A donor with mass ratio 0.25 in a magnetic field of 6, m = −1: a moment bootstrap for the energy, and which identities to add

An electron moves at distance r from a charge 1 fixed at the origin, and at distance ρ from the z axis. Its mass is 0.25 along z and 1 across, so throughout, the z terms of ∇² and of products of gradients are divided by 0.25. A magnetic field of strength 6 is parallel to z. In the symmetric gauge, and with spin left out, it adds 6²/8 times the squared distance from the axis, and 6/2 times the angular momentum about it. E is the lowest level with angular momentum −1 about the z axis. In the crystal's effective atomic units
  H = −∇²/2 + V, with V = −1/r − 3 + 9ρ²/2.
A large variational calculation gives E ≈ 2.34455 (computed), and the continuum for this symmetry starts at 3. The task is to prove a lower bound without a basis set.

The configurations are 0 ≤ ρ ≤ r. The lowest state is unique and has no nodes beyond those that its symmetry forces, so it is χ times a function of r and ρ, where χ = x − iy. As ∇²χ = 0, ∇²(χf) = χΔf, where Δf = ∇²f + 2∇χ·∇f/χ. Then
  |∇r|² = 4 − 3ρ²/r², |∇ρ|² = 1, ∇r·∇ρ = ρ/r, Δr = 4/r + 3ρ²/r³, Δρ = 3/ρ.

Let ψ be the lowest state, ⟨X⟩ the mean of X with weight |ψ|², and g = ∇ ln(ψ/χ). For any function f, ⟨f(H − E)⟩ = 0, which after integrating by parts reads
  ⟨f|g|²/2 + f(V − E) − Δf/4⟩ = 0.
For any vector field Y, integrating by parts gives
  ⟨Y·g + div Y/2⟩ = 0,
where div includes the weight |χ|², so that div(h∇v) = ∇h·∇v + hΔv. Here Y and ∇f must stay bounded near the charges, have no jumps, and grow at most like a power, so that no boundary term is left. The bootstrap keeps a few of these identities, forgets that they come from a wave function, and allows any probability distribution of the configuration and of g that satisfies them. The bound is the lowest energy of any allowed distribution. An identity that this distribution already satisfies can't improve it alone. One that it violates may not either, if other distributions tie with it. To prove a bound, add the identities with multipliers, so that f and Y become sums, and κ multiplies the virial theorem, ⟨|g|²/2 − V′/2⟩ = 0, where V′ is the derivative of V with respect to a dilation, which multiplies each term by its degree in length. Completing the square in g gives
  ⟨f(V − E) − κV′/2 − Δf/4 + div Y/2 − |Y|²/(2(f + κ))⟩ ≤ 0, provided that f ≥ 0 and f + κ ≥ 0.
So if the function in these brackets is nowhere negative with E₀ in place of E, then (E − E₀)⟨f⟩ ≥ 0, and E ≥ E₀. “Proved” means that this was verified rigorously for all configurations by Bernstein subdivision. Proved bounds are rounded down, and the gaps and their percentages come from the bounds and E as printed. Limits are for ε → 0⁺, and a vanishing probability can still add to a mean that is large there. The distributions are rounded, so they meet even the kept identities only to within about 3% of their terms.

Each round scans a list of 17 simple identities for single additions, taking each f with its matching Y. It also looks for groups, by adding all the identities up to some degree and, if they gain, dropping the least useful in turn. It sets aside additions that gain too little, are numerically doubtful, or would bring more than 6 new identities or 17 in all. Of the rest it keeps the one with the largest estimate of ln(old gap/new gap)/(n + 1), even if another has a better bound. Here n is the number of identities added, and the gap is to the computed E. Any other additions shown are picked afterwards, and only if their bounds are worse and don't nearly tie. The tests on the distributions also come afterwards, and play no part in the choice.

Start with (1) and (2):
  (1) f = 1: ⟨|g|²⟩/2 − ⟨1/r⟩ − 3 + 9⟨ρ²⟩/2 − E = 0.
  (2) Y = ∇r: ⟨∇r·g⟩ + 2⟨1/r⟩ + 3⟨ρ²/r³⟩/2 = 0.
With f = 1 and Y = 0.5∇r, E ≥ −3.5 is proved, which leaves a gap of 5.8 to the computed E.
The allowed distribution with the lowest energy is about this one (computed), which no wave function has:
  probability 1 at r = 2, ρ = 0 (along the axis), with g = −0.5∇r
  probability 0.5ε at r = ε, ρ = 0 (at the origin, along the axis), with g = −0.5∇r

Round 1. Some of the candidate identities, tested on this distribution with E = −3.5:
  (3) The virial theorem, from ⟨[H, G]⟩ = 0 for the generator G of dilations: ⟨|g|²⟩/2 − ⟨1/r⟩/2 − 9⟨ρ²⟩/2 = 0.
    Here the left side is 0.500 − 0.500 + 0 ≈ 0.000.
  (4) f = r²: ⟨r²|g|²⟩/2 − 4 − ⟨r⟩ − 3⟨r²⟩ + 9⟨r²ρ²⟩/2 − E⟨r²⟩ = 0.
    Here the left side is 2.0 − 4.0 − 2.0 − 12.0 + 0 + 14.0 ≈ −2.0.
  (5) Y = r²∇r: ⟨r²∇r·g⟩ + 6⟨r⟩ − 3⟨ρ²/r⟩/2 = 0.
    Here the left side is −8.0 + 12.0 + 0 ≈ 4.0.
  (6) Y = ρ∇ρ: ⟨ρ∇ρ·g⟩ + 2 = 0.
    Here the left side is 0 + 2.00 ≈ 2.00.
Adding identities to those kept so far would give (computed):
  (3): no gain (meaning under about 1% of what is left to gain)
  (4) and (5): no gain
  (6): E ≥ 2.1
Keep (6). With f = 1 and Y = 0.5∇r + 2.81ρ∇ρ, E ≥ 2.12 is proved, which leaves a gap of 0.22.
The allowed distribution with the lowest energy is about this one (computed), which no wave function has:
  probability 0.83 at r = 1.56, ρ = 0.88 (at 34° to the axis), with g = −0.5∇r − 2.47∇ρ
  probability 0.17 at r = 1/ε, ρ = 0 (far away, along the axis), with g = −0.5∇r
  probability 0.72ε at r = ε, ρ = 0 (at the origin, along the axis), with g = −0.5∇r

Round 2. Some of the candidate identities, tested on this distribution with E = 2.12:
  (7) f = r: ⟨r|g|²⟩/2 − ⟨1/r⟩ − 3⟨ρ²/r³⟩/4 − 1 − 3⟨r⟩ + 9⟨rρ²⟩/2 − E⟨r⟩ = 0.
    Here the left side tends to −∞.
  (8) Y = r∇r: ⟨r∇r·g⟩ + 4 = 0.
    Here the left side tends to −∞.
  (9) f = ρ²: ⟨ρ²|g|²⟩/2 − 2 − ⟨ρ²/r⟩ − 3⟨ρ²⟩ + 9⟨ρ⁴⟩/2 − E⟨ρ²⟩ = 0.
    Here the left side is 2.65 − 2.00 − 0.41 − 1.93 + 2.24 − 1.36 ≈ −0.81.
  (10) Y = ρ²∇r: ⟨ρ²∇r·g⟩ + 3⟨ρ²/r⟩ + 3⟨ρ⁴/r³⟩/2 = 0.
    Here the left side is −1.87 + 1.24 + 0.20 ≈ −0.43.
  (11) Y = ρ³∇ρ: ⟨ρ³∇ρ·g⟩ + 3⟨ρ²⟩ = 0.
    Here the left side is −1.56 + 1.93 ≈ 0.37.
  (3) as above.
    Here the left side is 3.51 − 0.63 − 2.89 ≈ −0.01.
Adding identities to those kept so far would give (computed):
  (7) and (8): no gain
  (3), (9), (10) and (11): E ≥ 2.179
  (3): no gain
Keep (3), (9), (10) and (11). Leaving one of them out would give, for example (computed):
  (3), (9) and (10) alone: E ≥ 2.138
  (9), (10) and (11) alone: E ≥ 2.151
With f = 1 + 6.29ρ², Y = (1 + 2ρ²)∇r + (9.23ρ + 18ρ³)∇ρ and κ = 2, E ≥ 2.175 is proved, which leaves a gap of 0.17.
One more round was tried, but did not end in a better proved bound.

With 7 identities, the gap is 2.9% of the first one, and 26% of the binding energy.